Weighted Anderson clusters for the spin-(½, 1, ½, ½, ½) Heisenberg Lieb ladder

Each cell n ∈ ℤ has spins aₙ, bₙ, cₙ, dₙ and fₙ of lengths ½, 1, ½, ½ and ½ (ħ = 1), and

H = Σₙ [aₙ·dₙ + dₙ·aₙ₊₁ + cₙ·fₙ + fₙ·cₙ₊₁ + aₙ·bₙ + bₙ·cₙ].

Bound the ground-state energy per cell, e, by sharing each coupling among its copies in a finite cluster, equally and then optimally.

Gaps and percentage ranges come from the printed, rounded bounds, and the ranges are rounded outwards (lower ends down, upper ends up).

If the translates of K add up to H, then e is at least K's lowest level. All bounds are verified and rounded outwards. On the consecutive sites d₁, f₁, a₂, b₂, c₂, d₂, f₂ (written d₁…f₂), equal shares give

K = a₂·d₂ + d₁·a₂ + c₂·f₂ + f₁·c₂ + a₂·b₂ + b₂·c₂.

The sectors of K begin at −2.351 for total spin 0 (9 multiplets), −2.689 for 1 (19), −2.957 for 2 (15), −0.781 for 3 (6) and 2 for 4 (1). The lowest is a root of 4λ⁴ + 4λ³ − 21λ² + 7λ + 2. So e ≥ −2.957.

On b₁…f₂, equal shares give

K = a₂·d₂ + d₁·a₂ + (1/2) (c₁·f₁ + c₂·f₂ + b₁·c₁ + b₂·c₂) + f₁·c₂ + a₂·b₂.

The lowest sectors of K begin at −2.842 for total spin ½ (62 multiplets), −2.971 for 3/2 (83), −3.042 for 5/2 (62) and −2.162 for 7/2 (29). So e ≥ −3.042.

The lowest multiplet has ⟨c₁·f₁⟩ = −0.25 and ⟨c₂·f₂⟩ = −0.32; ⟨b₁·c₁⟩ = −0.93 and ⟨b₂·c₂⟩ = −0.56. To first order, moving part of a positive coupling to a copy with a higher mean raises the level, though the joint optimum need not follow this for every copy. Optimizing and rounding gives

K = a₂·d₂ + d₁·a₂ + 0.12 c₁·f₁ + 0.88 c₂·f₂ + f₁·c₂ + a₂·b₂ + 0.04 b₁·c₁ + 0.96 b₂·c₂.

The lowest sectors of K begin at −2.910 for total spin ½, −2.934 for 3/2, −2.9513 for 5/2 and −2.837 for 7/2. So e ≥ −2.952.

Matrix-product states of bond dimension χ give e ≤ −2.587 (χ = 2), −2.871 (χ = 4), −2.881 (χ = 8) and −2.882 (χ = 16 to 48). For 11 of the 24 clusters tried, picked by their results, the table has the lower bound with equal shares, that level's total spin, and the bound with optimized shares. A gap is the distance to −2.882 as a fraction of |e| ≈ 2.882.

cluster | spins | states | equal shares | total spin | gap | optimized | gap | time
d₁…f₂ | 7 | 192 | −2.957 | 2 | 2.6% | −2.957 | 2.6% | 0.01 s
c₁…f₂ | 8 | 384 | −3.045 | 3/2 | 5.7% | −2.956 | 2.6% | 0.03 s
d₁…a₃ | 8 | 384 | −3.045 | 3/2 | 5.7% | −2.956 | 2.6% | 0.03 s
a₁…c₂ | 8 | 576 | −3.236 | 1 | 12% | −3.236 | 12% | 0.02 s
b₁…d₂ | 8 | 576 | −3.100 | 2 | 7.6% | −3.097 | 7.5% | 0.03 s
f₁…b₃ | 8 | 576 | −3.100 | 2 | 7.6% | −3.097 | 7.5% | 0.03 s
b₁…f₂ | 9 | 1152 | −3.042 | 5/2 | 5.6% | −2.952 | 2.4% | 0.07 s
a₁…f₂ | 10 | 2304 | −3.090 | 2 | 7.2% | −2.947 | 2.3% | 0.2 s
a₁…a₃ | 11 | 4608 | −3.168 | 3/2 | 9.9% | −2.945 | 2.2% | 0.3 s
d₁…f₃ | 12 | 9216 | −2.922 | 3 | 1.4% | −2.914 | 1.1% | 0.4 s
c₁…f₃ | 13 | 18432 | −2.990 | 5/2 | 3.7% | −2.913 | 1.1% | 2 s

So −2.913 ≤ e ≤ −2.882. The lower bound comes from the row c₁…f₃, whose shares are listed below. The cluster a₁…c₂, which cuts d₀·a₁, f₀·c₁ on the left and a₂·d₂, c₂·f₂ on the right, leaves an optimized gap of 0.354, which is 4.8 times the 0.074 of c₁…f₂, which cuts a₁·d₁, f₀·c₁, b₁·c₁ on the left and d₂·a₃, f₂·c₃ on the right. On a₁…f₂ optimizing gains 0.143. With the rest kept equal, reweighting aₙ·dₙ alone recovers 1% of the unrounded gain; cₙ·fₙ alone, 1%; aₙ·bₙ alone, 27%; bₙ·cₙ alone, 27% (separate gains need not add up).

On c₁…f₃, the rounded shares below, listed from left to right, prove e ≥ −2.913. At the optimum, some state of the lowest level gives all copies of a term one mean. The means are uncertified.

term | copies' means at equal shares | new shares | common mean at the optimum | trial state
aₙ·dₙ | −0.33, −0.40 | 0.57, 0.43 | −0.362 | −0.345
dₙ·aₙ₊₁ | −0.40, −0.34 | 0.44, 0.56 | −0.361 | −0.345
cₙ·fₙ | −0.65, −0.26, −0.31 | 0.02, 0.57, 0.41 | −0.358 | −0.345
fₙ·cₙ₊₁ | −0.27, −0.38 | 0.45, 0.55 | −0.362 | −0.345
aₙ·bₙ | −0.72, −0.72 | 0.51, 0.49 | −0.733 | −0.751
bₙ·cₙ | −0.84, −0.77 | 0.51, 0.49 | −0.737 | −0.751

The classical energy is −2, so fluctuations deepen it by 44.1 to 45.7%. Linear spin-wave theory gives −2.8452, above [−2.913, −2.882].

With coupling J on bₙ·cₙ, the cluster b₁…f₂ has these rounded best shares. The upper bounds use χ ≤ 16.

J | equal-share bound | shares of cₙ·fₙ | bₙ·cₙ | e ≥ | e ≤
0.25 | −2.563 | 0.25, 0.75 | 0, 0.25 | −2.541 | −2.424
0.5 | −2.700 | 0.25, 0.75 | 0, 0.5 | −2.647 | −2.548
1.5 | −3.436 | 0, 1 | 0, 1.5 | −3.343 | −3.285
2 | −3.862 | 0, 1 | 0, 2 | −3.774 | −3.723